The ground-state spin of Fe₁₀ as a ring of 5 with a dangling site on each vertex

All 10 sites are Fe³⁺ (s = 5/2). H = Σ J Sᵢ·Sⱼ over 10 bonds (model values, cm⁻¹):
J = 60 on 1–6, 2–7, 3–8, 4–9, 5–10
J = 30 on 1–2, 1–5, 2–3, 3–4, 4–5
Without diagonalizing, which total spin from 0 to 25 has the least energy E(S)? M is the total Sᶻ.

Bounds are rounded outwards (lower ones down, upper ones up). Differences and the percentage come from the printed bounds.

Lieb–Mattis fails on the loop 1–2–3–4–5–1, with its 5 antiferromagnetic bonds. A best collinear state turns 2, 4, 5, 6, 8 down and frustrates 4–5, for an energy −2812.5 + 2×187.5 = −2437.5 and |M| = 0.

S(A) sums the spins on the sites A, and a ⊗ b → c gives the sizes of two spins and of their sum. In a coupled state Sᵢ acts as gᵢS(A) (projection theorem), with g = 1 at first. Joining A to B adds the energy K times the product S(A)·S(B), where K = Σ J gᵢgⱼ over the bonds between them:
  Align S(1,10) to 5: g = 1/2.
  Align S(2,8) to 5: g = 1/2.
  Align S(3,7) to 5: g = 1/2.
  Align S(5,9) to 5: g = 1/2.
  S₄ with S(5,9), 5/2 ⊗ 5 → 5/2: product (8.75 − 8.75 − 30)/2 = −15, K = 30×(1/2) + 60×(1/2) = 45, energy −675; g scales by (8.75 − 15)/8.75 = −5/7 and 12/7.
  S(4,5,9) with S₆, 5/2 ⊗ 5/2 → 5: product (30 − 8.75 − 8.75)/2 = 6.25, K = 0, energy 0; g scales by 1/2 and 1/2.
  S(1,10) with S(4,5,6,9), 5 ⊗ 5 → 0: product (0 − 30 − 30)/2 = −30, K = 30×(3/7)×(1/2) + 60×(1/2)×(1/2) + 60×(3/7)×(1/2) = 240/7, energy −7200/7.
  S(2,8) with S(3,7), 5 ⊗ 5 → 0: product (0 − 30 − 30)/2 = −30, K = 30×(1/2)×(1/2) + 2×60×(1/2)×(1/2) = 37.5, energy −1125.
So min E ≤ −675 − 7200/7 − 1125 = −19800/7, with S = 0. A matrix-product state certifies E(0) ≤ −3142.7. Any sector with a lower bound above that is out.

Split H − 90M into solvable pieces, whose minima add up to a lower bound. M′ is a piece's own M:
  45 S₁·S₆ − 90M′ is least at 5/2 ⊗ 5/2 → 1: 45×(−7.75) − 90×1 = −438.75; likewise S₂·S₇, S₃·S₈, S₄·S₉ and S₅·S₁₀
  15 S₁·S(2,5,6) is least at 5/2 ⊗ 15/2 → 5: 15×(−21.25) = −318.75; likewise S₂·S(1,3,7), S₃·S(2,4,8), S₄·S(3,5,9) and S₅·S(1,4,10)
Bonds in several pieces get their full J: 2×15 = 30 on 1–2; 45 + 15 = 60 on 1–6 (and bonds equivalent by symmetry). The pieces' fields total 90 on every site. The sum is −5×438.75 − 5×318.75 = −3787.5, so at M = S, E(S) ≥ −3787.5 + 90S. That reaches −3142.7 at S ≈ 7.16, and excludes S ≥ 8.

A moment bound minimizes ⟨H⟩ requiring only ⟨O†O⟩ ≥ 0 for spin polynomials O of a given degree (at degree 3, scalars and vectors on connected sites), and that S² acts as S(S+1) in the moments used. Optimality adds two facts about a sector's lowest state: ⟨[H, Sᵢ·Sⱼ×Sₖ]⟩ = 0, and ⟨[O, [H, O]]⟩ ≥ 0 for O = Σ c Sᵢ·Sⱼ. Certified bounds on E(S) (costs are for S = 0), with a dash where one wasn't run:
S | multiplets | degree 1 (7 moments, <0.1 s) ≥ | degree 2 (128, <0.1 s) ≥ | + optimality (128, 0.2 s) ≥ | + degree 3 (288, 0.3 s) ≥ | trial ≤
0 | 70,146 | −3686.9 | −3173.2 | −3168.5 | −3147.7 | −3142.7
1 | 204,050 | −3674.9 | −3161.3 | −3156.3 | −3136.0 | −3119.0
2 | 319,725 | −3650.6 | −3137.4 | – | – | –
3 | 407,925 | −3613.9 | −3099.7 | – | – | –
4 | 463,155 | −3564.2 | −3047.1 | – | – | –
5 | 484,155 | −3500.8 | −2978.5 | – | – | –
6 | 473,670 | −3423.0 | −2893.0 | – | – | –
7 | 437,590 | −3329.9 | −2789.4 | – | – | –
The spins not listed are already excluded.

Degree 1 removes none; degree 2 removes S = 2 to 7; optimality removes none; degree 3 removes S = 1. E(0) is enclosed to 5 cm⁻¹ (0.16% of 3142.7). So the ground state has S = 0, as the collinear state suggests. The lowest level of another spin lies between −3137.4 + 3142.7 = 5.3 and −3119 + 3147.7 = 28.7 cm⁻¹ higher.

Uncertified, symmetrized ⟨Sᵢ·Sⱼ⟩ at S = 0 in the last relaxation (trial state in brackets), for one bond of each symmetry class: −4.83 (−4.81) on 1–2, −8.08 (−8.07) on 1–6.